The saturation field of a Heisenberg magnet on an infinite decorated chain of four sites per cell

Site i has spin sᵢ and spin vector Sᵢ (ħ = 1). H is the sum of h over all shifts of the site numbers by multiples of 4. When −BΣᵢ Sᵢᶻ is added, the fully polarized state is a ground state exactly when B ≥ B*. Enclose B* for
  (a) h = 2S₁·S₃ + 2S₁·S₄ + S₁·S₅ + S₂·S₄ + S₃·S₅ + S₃·S₆, with spin 5/2 on sites 1 and 2; 1/2 on sites 3 and 4
  (b) h = 3S₁·S₃ + 2S₁·S₄ + 3S₁·S₅ + S₂·S₄ + 3S₃·S₅ + 3S₃·S₆, with all spins 1/2
  (c) h = 2S₁·S₃ + 2S₁·S₄ + 4S₁·S₅ + 4S₂·S₄ + S₃·S₅ + 4S₃·S₆, with all spins 1/2
  (d) h = S₁·S₃ + S₁·S₄ + S₁·S₅ + S₂·S₄ + S₃·S₅ + S₃·S₆, with all spins 1/2

Bounds are rounded outwards (lower ones down, upper ones up). Percentages come from the rounded numbers as printed.

(a) Put nᵢ = sᵢ − Sᵢᶻ ≥ 0 and let J be the couplings. Counted from the polarized state, the energy is Σ Jnᵢnⱼ + Σ (B − Σⱼ Jsⱼ)nᵢ plus the transverse exchange. With |A|² = A†A, that exchange is the cross part of W/2, where
  W = (1/4)|S₁⁺ + 4S₃⁺|² + (1/2)|S₁⁺ + 4S₄⁺|² + |S₂⁺ + S₄⁺|² + |S₃⁺ + S₆⁺|² + |S₁⁺ + S₃⁺ + S₅⁺|² + translates.
The rest of W is Σ κᵢSᵢ⁻Sᵢ⁺, and Sᵢ⁻Sᵢ⁺ = nᵢ(2sᵢ + 1 − nᵢ) ≤ 2sᵢnᵢ. Both W and Σ Jnᵢnⱼ are nonnegative and can be dropped. So no number of flips lowers the energy once B ≥ Σⱼ Jsⱼ + κᵢsᵢ at every site:
site | Σⱼ Jsⱼ | κᵢ | field
1 | 15/2 | 1/4 + 1/2 + 1 + 1 = 11/4 | 115/8
2 | 1 | 1 + 1 = 2 | 6
3 | 10 | 4 + 1 + 1 = 6 | 13
4 | 15/2 | 8 + 1 = 9 | 12
So B* ≤ 115/8.

One magnon, made by Σ uᵢSᵢ⁻, lowers the energy if B < Σ Jsᵢsⱼ(uᵢ − uⱼ)²/Σ sᵢuᵢ². With u = (4, 0, −3, −3), changing sign from cell to cell,
  B* ≥ [5·7² + (25/4)·8² + (5/2)·3² + (5/4)·1²]/[(5/2)·4² + 3²] = 2675/196 ≥ 13.6479.

Hence 13.6479 ≤ B* ≤ 14.375, a gap of 5.3% of the lower bound.

(b) Now
  W = (1/2)|S₁⁺ + 4S₄⁺|² + |S₂⁺ + S₄⁺|² + 3|S₃⁺ + S₆⁺|² + 3|S₁⁺ + S₃⁺ + S₅⁺|² + translates.
It is enough that B reach these fields:
site | Σⱼ Jsⱼ | κᵢ | field
1 | 7 | 1/2 + 3 + 3 = 13/2 | 41/4
2 | 2 | 1 + 3 = 4 | 4
3 | 9/2 | 3 + 3 = 6 | 15/2
4 | 3/2 | 8 + 1 = 9 | 6
So B* ≤ 41/4.

With u = (7, 0, 0, −1), changing sign from cell to cell,
  B* ≥ [(3/2)·7² + (1/2)·8² + (3/4)·14² + (1/4)·1²]/[(1/2)·7² + (1/2)·1²] = 10.11.

Hence 10.11 ≤ B* ≤ 10.25, a gap of 1.4% of the lower bound.

(c) Now
  W = (1/4)|S₁⁺ + 4S₃⁺|² + (1/2)|S₁⁺ + 4S₄⁺|² + 3|S₁⁺ + S₅⁺|² + 4|S₂⁺ + S₄⁺|² + 4|S₃⁺ + S₆⁺|² + |S₁⁺ + S₃⁺ + S₅⁺|² + translates.
It is enough that B reach these fields:
site | Σⱼ Jsⱼ | κᵢ | field
1 | 13/2 | 1/4 + 1/2 + 3 + 3 + 1 + 1 = 35/4 | 87/8
2 | 4 | 4 + 4 = 8 | 8
3 | 7/2 | 4 + 4 + 1 = 9 | 8
4 | 3 | 8 + 4 = 12 | 9
So B* ≤ 87/8.

With u = (8, 0, −1, −1), changing sign from cell to cell,
  B* ≥ [9² + 16² + 2·1² + (1/4)·7²]/[(1/2)·8² + 1²] = 1405/132 ≥ 10.6439.

Hence 10.6439 ≤ B* ≤ 10.875, a gap of 2.2% of the lower bound.

(d) Now
  W = (1/4)|S₁⁺ + 4S₄⁺|² + |S₂⁺ + S₄⁺|² + |S₃⁺ + S₆⁺|² + |S₁⁺ + S₃⁺ + S₅⁺|² + translates.
It is enough that B reach these fields:
site | Σⱼ Jsⱼ | κᵢ | field
1 | 5/2 | 1/4 + 1 + 1 = 9/4 | 29/8
2 | 1 | 1 + 1 = 2 | 2
3 | 3/2 | 1 + 1 = 2 | 5/2
4 | 1 | 4 + 1 = 5 | 7/2
So B* ≤ 29/8.

With u = (4, 0, 0, −1), changing sign from cell to cell,
  B* ≥ [(1/2)·4² + (1/4)·5² + (1/4)·8² + (1/4)·1²]/[(1/2)·4² + (1/2)·1²] = 61/17 ≥ 3.5882.

Hence 3.5882 ≤ B* ≤ 3.625, a gap of 1.0% of the lower bound.